The order of the low levels of He₄⁶⁺ (line, R = 2 bohr)

Two electrons move in the continuum around fixed nuclei: He(1), He(2), He(3) and He(4) lie on a line in that order, with spacing R, where R = 2. In atomic units Ĥ = h₁ + h₂ + 1/r₁₂, with h = −∇²/2 − 2/r_He(1) − 2/r_He(2) − 2/r_He(3) − 2/r_He(4). Energies omit the nuclear repulsion, 3·4/2 + 2·4/4 + 4/6 ≈ 8.667. The point group is D∞h, of whose rotations about the z axis only multiples of 45° are used to sort the states. Levels are numbered 1¹Σg⁺, 2¹Σg⁺, … in each sector. How much of their order can be proved?

Bounds are rounded outwards (lower ones down, upper ones up). Gaps come from the printed numbers.

The states of h below −1.7 are counted by the eigenvalues above 1 of its Birman–Schwinger kernel. Expanding that in 1540 Sturmians, with a bound on the rest, shows that eigenvalue number 18 is at most 0.989, so there are only 17: 5×σg + 4×σu + 2×πu + πg + δg. Gaussian orbitals |i⟩ approximate those, and πg + πu + 2×σg + σu more allow for correlation. Bounds on their residuals prove h ≥ Σ eᵢ|i⟩⟨i| − 1.7(1 − P), where P projects on all 24. These are the main ones used below, with their radius about the centre of charge, their mean inverse distance from each kind of centre (which shows where they sit) and their e:

orbital | √⟨r²⟩ | ⟨1/r_He(1)⟩ | ⟨1/r_He(2)⟩ | e
1σg | 1.31 | 0.39 | 1.22 | −4.656
1σu | 1.64 | 0.46 | 1.19 | −4.362
2σg | 2.92 | 1.05 | 0.44 | −3.829
2σu | 2.86 | 1.02 | 0.55 | −3.752
1πu | 1.9 | 0.33 | 0.60 | −2.695
1πg | 2.5 | 0.39 | 0.50 | −2.352

Without repulsion a configuration has its bare energy, the sum of its e. A state with an electron outside P is only known to lie above −4.656 − 1.7 = −6.356, a ceiling on every bound from these orbitals. Bazley's projection restores part of the repulsion: by Cauchy–Schwarz, 1/r₁₂ is at least the operator that is (Q r₁₂ Q)⁻¹ on a set Q of configurations and 0 elsewhere, so that replacement lowers every level. Here Q holds all 576 products, and the true Ĥ in the same space gives upper bounds (22 s). Each gap is relative to the level's distance below the one-electron ion at −4.654.

level | leading configuration (uncertified) | its bare energy | lower | upper | gap
1¹Σg⁺ | (1σg)² 78% | −4.656 − 4.656 = −9.312 | −8.679 | −8.656 | 0.57%
1³Σu⁺ | 1σg 1σu 96% | −4.656 − 4.362 = −9.018 | −8.587 | −8.576 | 0.28%
1¹Σu⁺ | 1σg 2σu 52% | −4.656 − 3.752 = −8.408 | −8.223 | −8.193 | 0.85%
1³Σg⁺ | 1σg 2σg 92% | −4.656 − 3.829 = −8.485 | −8.145 | −8.136 | 0.26%
2¹Σg⁺ | 1σg 2σg 75% | −4.656 − 3.829 = −8.485 | −8.102 | −8.081 | 0.61%
2³Σu⁺ | 1σg 2σu 84% | −4.656 − 3.752 = −8.408 | −8.042 | −8.030 | 0.36%
3¹Σg⁺ | (1σu)² 62% | −4.362 − 4.362 = −8.724 | −8.006 | −7.955 | 1.5%
2¹Σu⁺ | 1σu 2σg 50% | −4.362 − 3.829 = −8.191 | −7.919 | −7.864 | 1.7%
3³Σu⁺ | 1σu 2σg 82% | −4.362 − 3.829 = −8.191 | −7.786 | −7.768 | 0.58%
2³Σg⁺ | 1σu 2σu 91% | −4.362 − 3.752 = −8.114 | −7.705 | −7.687 | 0.59%
3¹Σu⁺ | 1σu 2σg 40% | −4.362 − 3.829 = −8.191 | −7.588 | −7.499 | 3.1%
4¹Σg⁺ | 1σu 2σu 33% | −4.362 − 3.752 = −8.114 | −7.535 | −7.476 | 2.1%
4³Σu⁺ | 2σg 2σu 97% | −3.829 − 3.752 = −7.581 | −7.369 | −7.359 | 0.37%
5¹Σg⁺ | (2σu)² 33% | −3.752 − 3.752 = −7.504 | −7.330 | −7.286 | 1.7%
1³Πu | 1σg 1πu 94% | −4.656 − 2.695 = −7.351 | −6.878 | −6.862 | 0.72%
1¹Πu | 1σg 1πu 90% | −4.656 − 2.695 = −7.351 | −6.829 | −6.804 | 1.2%
1¹Πg | 1σg 1πg 50% | −4.656 − 2.352 = −7.008 | −6.688 | −6.676 | 0.59%

The same calculation puts every other level at −6.671 or above, so exactly 8·1 + 2·2 + 6·3 + 1·6 = 36 states lie lower, counting each level's spin and spatial degeneracy. The proved order is 1¹Σg⁺ < 1³Σu⁺ < 1¹Σu⁺ < 1³Σg⁺ < 2¹Σg⁺ < 2³Σu⁺ < 3¹Σg⁺ < 2¹Σu⁺ < 3³Σu⁺ < 2³Σg⁺ < {3¹Σu⁺, 4¹Σg⁺} < 4³Σu⁺ < 5¹Σg⁺ < 1³Πu < 1¹Πu < 1¹Πg, with overlapping enclosures in braces. Repulsion puts 2³Σu⁺ below 3¹Σg⁺, although 1σg 2σu starts 0.316 above (1σu)².

Separate Temple–Lehmann bounds with correlated Gaussians narrow 1¹Σg⁺ to [−8.659358, −8.659250], 1³Σu⁺ to [−8.5772695, −8.5771920] and 1¹Σu⁺ to [−8.197474, −8.196974].

Where one configuration makes up at least half of both a triplet and a singlet of the same symmetry, the best of these enclosures test Hund's rule. The means are those of the pure configuration in each spin:

configuration | levels | ⟨r₁₂⟩ | ⟨1/r₁₂⟩ | singlet − triplet | lower level
1σg 2σg | 1³Σg⁺, 2¹Σg⁺ | 3.02, 2.92 | 0.384, 0.471 | [0.034, 0.064] | triplet
1σg 2σu | 2³Σu⁺, 1¹Σu⁺ | 2.93, 2.86 | 0.407, 0.535 | [−0.167474, −0.154974] | singlet
1σu 2σg | 3³Σu⁺, 2¹Σu⁺ | 3.28, 2.76 | 0.391, 0.539 | [−0.151, −0.078] | singlet
1σg 1πu | 1³Πu, 1¹Πu | 2.25, 2.05 | 0.525, 0.631 | [0.033, 0.074] | triplet